Three lower bounds compared for a Coulomb-plus-quadratic potential in five dimensions

(a) A particle in five dimensions has H = −∇² + V with V = r²/5 − 2/r (ħ²/2m = 1). E₀ is its lowest energy. Bound E₀ by a solvable potential, by a factorization and by Temple's inequality.
(b) E₀ is its lowest energy with angular momentum ℓ = 1. The rest is as in (a).

Bounds are rounded outwards (lower ones down, upper ones up), and energy variances are rounded up. Gaps, percentages and ratios of misses come from the rounded numbers as printed.

(a) The ground state has no node, so work among radial states. Here ∇²ψ = ψ″ + 4ψ′/r, with weight r⁴.

The isotonic potential V₀ = 49r²/256 − 95/(64r²) has levels eₙ = (7/16)(4n + 15/4). Since
  r²(V − V₀ + 27/40) = 11r⁴/1280 + 27r²/40 − 2r + 95/64 = (64/95)(r − 95/64)² + 11r⁴/1280 + r²/760 ≥ 0
min–max gives E₀ ≥ 105/64 − 27/40 = 309/320.

For real W(r), integrating ‖ψ′ + Wψ‖² by parts gives H = A†A + U, with A = d/dr + W and U = V + div W − W², where div W = W′ + 4W/r (it is enough to treat ψ that vanish near r = 0). As A†A ≥ 0, E₀ ≥ inf U, and a number lies under U if the difference can be written with no negative term. With W = br + a, U = (1/5 − b²)r² − 2abr + 5b − a² + (4a − 2)/r, and inf U is largest near a = 0.500 and b = 0.342. For W = r/3 + 1/2,
  div W = 5/3 + 2/r and W² = r²/9 + r/3 + 1/4
  U = 4r²/45 − r/3 + 17/12
  U − 53/48 = 4r²/45 − r/3 + 5/16 = (4/45)(r − 15/8)² ≥ 0
so E₀ ≥ 53/48 > 1.104.

Let E₁ be the next level in this sector. With the same comparison to V₀ = 49r²/256 − 95/(64r²), min–max gives E₁ ≥ 217/64 − 27/40 = 869/320 > 8/3. If E₁ ≥ ρ, then (H − E₀)(H − ρ) ≥ 0, so a state of mean energy η < ρ and variance σ² gives Temple's bounds η − σ²/(ρ − η) ≤ E₀ ≤ η.

For ψ = (1 + 3r/2)φ with φ = e^(−3r/2), (H − 1)ψ = (3r³/10 + r²/5 − 39r/8 + 29/4 − 2/r)φ. Averaging over the normalized φ², ⟨rⁿ⁺¹⟩/⟨rⁿ⟩ = (n + 5)/3, so ⟨1/r²⟩ = 3/4, ⟨1/r⟩ = 3/4, ⟨r⟩ = 5/3, ⟨r²⟩ = 10/3, ⟨r³⟩ = 70/9, ⟨r⁴⟩ = 560/27, ⟨r⁵⟩ = 560/9 and ⟨r⁶⟩ = 5600/27. Then
  ‖ψ‖² = ⟨9r²/4 + 3r + 1⟩ = 15/2 + 5 + 1 = 27/2
  (ψ, (H − 1)ψ) = ⟨9r⁴/20 + 3r³/5 − 569r²/80 + 6r + 17/4 − 2/r⟩ = 28/3 + 14/3 − 569/24 + 10 + 17/4 − 3/2 = 73/24
  ‖(H − 1)ψ‖² = ⟨9r⁶/100 + 3r⁵/25 − 577r⁴/200 + 12r³/5 + 8149r²/320 − 5719r/80 + 1153/16 − 29/r + 4/r²⟩ = 56/3 + 112/15 − 8078/135 + 56/3 + 8149/96 − 5719/48 + 1153/16 − 87/4 + 3 = 3469/864
so η = 1 + (73/24)/(27/2) = 397/324 and σ² = (3469/864)/(27/2) − (73/324)² < 0.247. Thus E₀ ≥ 397/324 − 0.247/(8/3 − 397/324) > 1.053.

So 1.104 ≤ E₀ ≤ 1.226, a gap of 8.4% of the kinetic energy (1.46). Numerically (uncertified) E₀ ≈ 1.1491. On the same scale the lower bounds 0.965, 1.104 and 1.053 miss it by 13%, 3.1% and 6.6%, and the upper by 5.3%. Here the factorization comes 0.0961/0.0451 ≈ 2.1 times closer than Temple's inequality.

(b) Writing ψ = rYf(r), with Y a spherical harmonic, makes f a radial function in 7 dimensions, with ∇²f = f″ + 6f′/r and weight r⁶.

The Coulomb potential V₀ = −8/r has levels eₙ = −16/(n + 3)². Since
  r(V − V₀ − 29/8) = r³/5 − 29r/8 + 6 = (1/5)r(r − 5/2)² + (r − 39/16)² + 15/256 ≥ 0
min–max gives E₀ ≥ −16/9 + 29/8 = 133/72.

For real W(r), integrating ‖f′ + Wf‖² by parts gives H = A†A + U, with A = d/dr + W and U = V + div W − W², where div W = W′ + 6W/r (it is enough to treat f that vanish near r = 0). With W = br + a, U = (1/5 − b²)r² − 2abr + 7b − a² + (6a − 2)/r, and inf U is largest near a = 0.333 and b = 0.388. For W = 39r/100 + 1/3,
  div W = 273/100 + 2/r and W² = 1521r²/10000 + 13r/50 + 1/9
  U = 479r²/10000 − 13r/50 + 2357/900
  U − 453/200 = 479r²/10000 − 13r/50 + 637/1800 = (117/2450)(r − 49/18)² + 71r²/490000 ≥ 0
so E₀ ≥ 453/200 = 2.265.

The isotonic potential V₀ = 49r²/256 − 9/(4r²) has levels eₙ = (7/16)(4n + 6). Since
  r²(V − V₀ + 4/9) = 11r⁴/1280 + 4r²/9 − 2r + 9/4 = (4/9)(r − 9/4)² + 11r⁴/1280 ≥ 0
min–max gives E₁ ≥ 35/8 − 4/9 = 283/72 > 23/6.

For f = φ = r^(3/2) e^(−2r), (H + 4)f = (r²/5 + 16/r − 39/(4r²))φ. Averaging over the normalized φ², ⟨rⁿ⁺¹⟩/⟨rⁿ⟩ = (n + 10)/4, so ⟨1/r⁴⟩ = 16/189, ⟨1/r³⟩ = 8/63, ⟨1/r²⟩ = 2/9, ⟨1/r⟩ = 4/9, ⟨r⟩ = 5/2, ⟨r²⟩ = 55/8 and ⟨r⁴⟩ = 2145/32. Then
  (f, (H + 4)f) = ⟨r²/5 + 16/r − 39/(4r²)⟩ = 11/8 + 64/9 − 13/6 = 455/72
  ‖(H + 4)f‖² = ⟨r⁴/25 + 32r/5 − 39/10 + 256/r² − 312/r³ + 1521/(16r⁴)⟩ = 429/160 + 16 − 39/10 + 512/9 − 832/21 + 169/21 = 80839/2016
so η = −4 + 455/72 = 167/72 and σ² = 80839/2016 − (455/72)² < 0.164. Thus E₀ ≥ 167/72 − 0.164/(23/6 − 167/72) > 2.211.

So 2.265 ≤ E₀ ≤ 2.320, a gap of 3.1% of the kinetic energy (1.80). Numerically (uncertified) E₀ ≈ 2.2929. On the same scale the lower bounds 1.847, 2.265 and 2.211 miss it by 25%, 1.6% and 4.6%, and the upper by 1.5%. Here the factorization comes 0.0819/0.0279 ≈ 2.9 times closer than Temple's inequality.